Casimir bounds for a Heisenberg magnet in a field on a triangle with a tail

Site i has spin sᵢ and spin vector Sᵢ (ħ = 1). Enclose the lowest eigenvalue E₀ of
  (a) H = S₁·S₂ + S₁·S₃ + S₂·S₃ + 3S₃·S₄ − (3/2)Σᵢ Sᵢᶻ, with all spins 1/2
  (b) H = S₁·S₂ + S₁·S₃ + S₂·S₃ + S₃·S₄ − (5/2)Σᵢ Sᵢᶻ, with all spins 1

(a) Giving each term its own lowest eigenvalue, E₀ ≥ −15/2. Larger blocks can do better, and the addition of angular momenta solves some of them.

If the spins of two groups of sites add up to p ≥ q, the scalar product of their spin vectors is at least −q(p + 1). Two groups of sites whose spins add up to p and q have, at total spin S, a scalar product of at least [S(S+1) − p(p+1) − q(q+1)]/2. When a block's field μ equals one of its allowed values of S, S(S+1)/2 − μS is least there. Allowing single bonds to take shares of the field, write H as the sum of the left sides in
  −S₄ᶻ ≥ −1/2
  S₁·S₂ − (S₁ + S₂)ᶻ ≥ (2 − 2·(3/4))/2 − 1 = −3/4
  (1/2)S₁·S₃ ≥ −(1/2)·(1/2)·(3/2) = −3/8
  (1/2)[S₁·S₃ − (S₁ + S₃)ᶻ] ≥ (1/2)[(2 − 2·(3/4))/2 − 1] = −3/8
  (1/2)S₂·S₃ ≥ −3/8
  (1/2)[S₂·S₃ − (S₂ + S₃)ᶻ] ≥ −3/8
  (5/2)S₃·S₄ ≥ −(5/2)·(1/2)·(3/2) = −15/8
  (1/2)[S₃·S₄ − (S₃ + S₄)ᶻ] ≥ −3/8
The shared terms add up: −1 − 1/2 = −3/2 for S₄ᶻ, S₁ᶻ, S₂ᶻ; 1/2 + 1/2 = 1 for S₁·S₃, S₂·S₃; −1/2 − 1/2 − 1/2 = −3/2 for S₃ᶻ; 5/2 + 1/2 = 3 for S₃·S₄. So E₀ ≥ −5.

Allowing stars (a site with some of its neighbours), write H as the sum of the left sides in
  S₁·S₂ − (S₁ + S₂)ᶻ ≥ −3/4
  S₃·S₄ ≥ −(1/2)·(3/2) = −3/4
  S₃·S₄ − (S₃ + S₄)ᶻ ≥ −3/4
  (3/4)S₃·(S₁ + S₂ + S₄) ≥ −(3/4)·(1/2)·(5/2) = −15/16
  (1/4)[S₃·(S₁ + S₂ + S₄) − 2(S₁ + S₂ + S₃ + S₄)ᶻ] ≥ (1/4)[(6 − 3/4 − 15/4)/2 − 4] = −13/16
Here −1 − (1/4)·2 = −3/2 for S₁ᶻ, S₂ᶻ, S₃ᶻ, S₄ᶻ; 1 + 1 + 3/4 + 1/4 = 3 for S₃·S₄; 3/4 + 1/4 = 1 for S₁·S₃, S₂·S₃. So E₀ ≥ −4. Allowing fully connected groups gains nothing.

For an upper bound, take the state with
  the singlet S₃·S₄ = −3/4
  S₁ᶻ = S₂ᶻ = 1/2
A bond between separate factors of the state gives ⟨Sᵢᶻ⟩⟨Sⱼᶻ⟩. This gives ⟨H⟩ = (1/2)·(1/2) + 3·(−3/4) − 3/2 = −7/2 = −3.5.

Hence −4 ≤ E₀ ≤ −3.5, a gap of 14% of the trial energy's depth below the spectrum's mean (at 0). Numerically (uncertified) E₀ ≈ −3.6861, so the lower bound has 63% of the slack.

(b) Term by term, E₀ ≥ −18.

Allowing single bonds to take shares of the field, write H as the sum of the left sides in
  (3/2)(−S₄ᶻ) ≥ −3/2
  (1/4)[S₁·S₂ − (S₁ + S₂)ᶻ] ≥ (1/4)[(2 − 2·2)/2 − 1] = −1/2
  (3/4)[S₁·S₂ − 2(S₁ + S₂)ᶻ] ≥ (3/4)[(6 − 2·2)/2 − 4] = −9/4
  (1/4)S₁·S₃ ≥ −(1/4)·1·2 = −1/2
  (3/4)[S₁·S₃ − (S₁ + S₃)ᶻ] ≥ (3/4)[(2 − 2·2)/2 − 1] = −3/2
  (1/4)S₂·S₃ ≥ −1/2
  (3/4)[S₂·S₃ − (S₂ + S₃)ᶻ] ≥ −3/2
  S₃·S₄ − (S₃ + S₄)ᶻ ≥ (2 − 2·2)/2 − 1 = −2
Here −3/2 − 1 = −5/2 for S₄ᶻ; 1/4 + 3/4 = 1 for S₁·S₂, S₁·S₃, S₂·S₃; −1/4 − (3/4)·2 − 3/4 = −5/2 for S₁ᶻ, S₂ᶻ; −3/4 − 3/4 − 1 = −5/2 for S₃ᶻ. So E₀ ≥ −41/4 = −10.25.

Allowing stars, write H as the sum of the left sides in
  (1/2)(−S₄ᶻ) ≥ −1/2
  S₁·S₂ − (S₁ + S₂)ᶻ ≥ −2
  (1/4)S₃·(S₁ + S₂) ≥ −(1/4)·1·3 = −3/4
  (1/4)[S₃·(S₁ + S₂) − 2(S₁ + S₂ + S₃)ᶻ] ≥ (1/4)[(6 − 2 − 6)/2 − 4] = −5/4
  (1/2)[S₃·(S₁ + S₄) − 2(S₁ + S₃ + S₄)ᶻ] ≥ (1/2)[(6 − 2 − 6)/2 − 4] = −5/2
  (1/2)[S₃·(S₂ + S₄) − 2(S₂ + S₃ + S₄)ᶻ] ≥ −5/2
Here −1/2 − (1/2)·2 − (1/2)·2 = −5/2 for S₄ᶻ; −1 − (1/4)·2 − (1/2)·2 = −5/2 for S₁ᶻ, S₂ᶻ; 1/4 + 1/4 + 1/2 = 1 for S₁·S₃, S₂·S₃; −(1/4)·2 − (1/2)·2 − (1/2)·2 = −5/2 for S₃ᶻ; 1/2 + 1/2 = 1 for S₃·S₄. So E₀ ≥ −19/2 = −9.5.

Over all pairs of a group with total spin S, Σ Sᵢ·Sⱼ = [S(S+1) − Σ sᵢ(sᵢ+1)]/2. Allowing fully connected groups, write H as the sum of the left sides in
  (1/2)(−S₄ᶻ) ≥ −1/2
  (1/2)[S₁·S₂ − 2(S₁ + S₂)ᶻ] ≥ (1/2)[(6 − 2·2)/2 − 4] = −3/2
  (1/2)[S₃·(S₁ + S₄) − 2(S₁ + S₃ + S₄)ᶻ] ≥ −5/2
  (1/2)[S₃·(S₂ + S₄) − 2(S₂ + S₃ + S₄)ᶻ] ≥ −5/2
  (1/2)[S₁·S₂ + S₁·S₃ + S₂·S₃ − (S₁ + S₂ + S₃)ᶻ] ≥ (1/2)[(2 − 3·2)/2 − 1] = −3/2
Here −1/2 − (1/2)·2 − (1/2)·2 = −5/2 for S₄ᶻ; 1/2 + 1/2 = 1 for S₁·S₂, S₁·S₃, S₃·S₄, S₂·S₃; −(1/2)·2 − (1/2)·2 − 1/2 = −5/2 for S₁ᶻ, S₂ᶻ, S₃ᶻ. So E₀ ≥ −17/2 = −8.5.

For an upper bound, take the state with
  S₃ and S₁ + S₂ + S₄ (spin 3) coupled to spin 2 up, with scalar product −4 and ⟨S₁ᶻ⟩ = ⟨S₂ᶻ⟩ = ⟨S₄ᶻ⟩ = 8/9, ⟨S₃ᶻ⟩ = −2/3
In a group of sites at its largest spin p, Sᵢ acts as sᵢ/p times the group's spin, and an inner bond gives sᵢsⱼ. The moments follow from a rule: if spins p and q are coupled to total spin S with Sᶻ = S, the first has the mean z component [S(S+1) + p(p+1) − q(q+1)]/(2S + 2). This gives ⟨H⟩ = 1 − 4/3 − 4/3 − 4/3 − (5/2)·2 = −8.

Hence −8.5 ≤ E₀ ≤ −8, a gap of 6.3% of the trial energy's depth below the spectrum's mean (at 0). Numerically E₀ ≈ −8.0000, so the lower bound has all of the slack.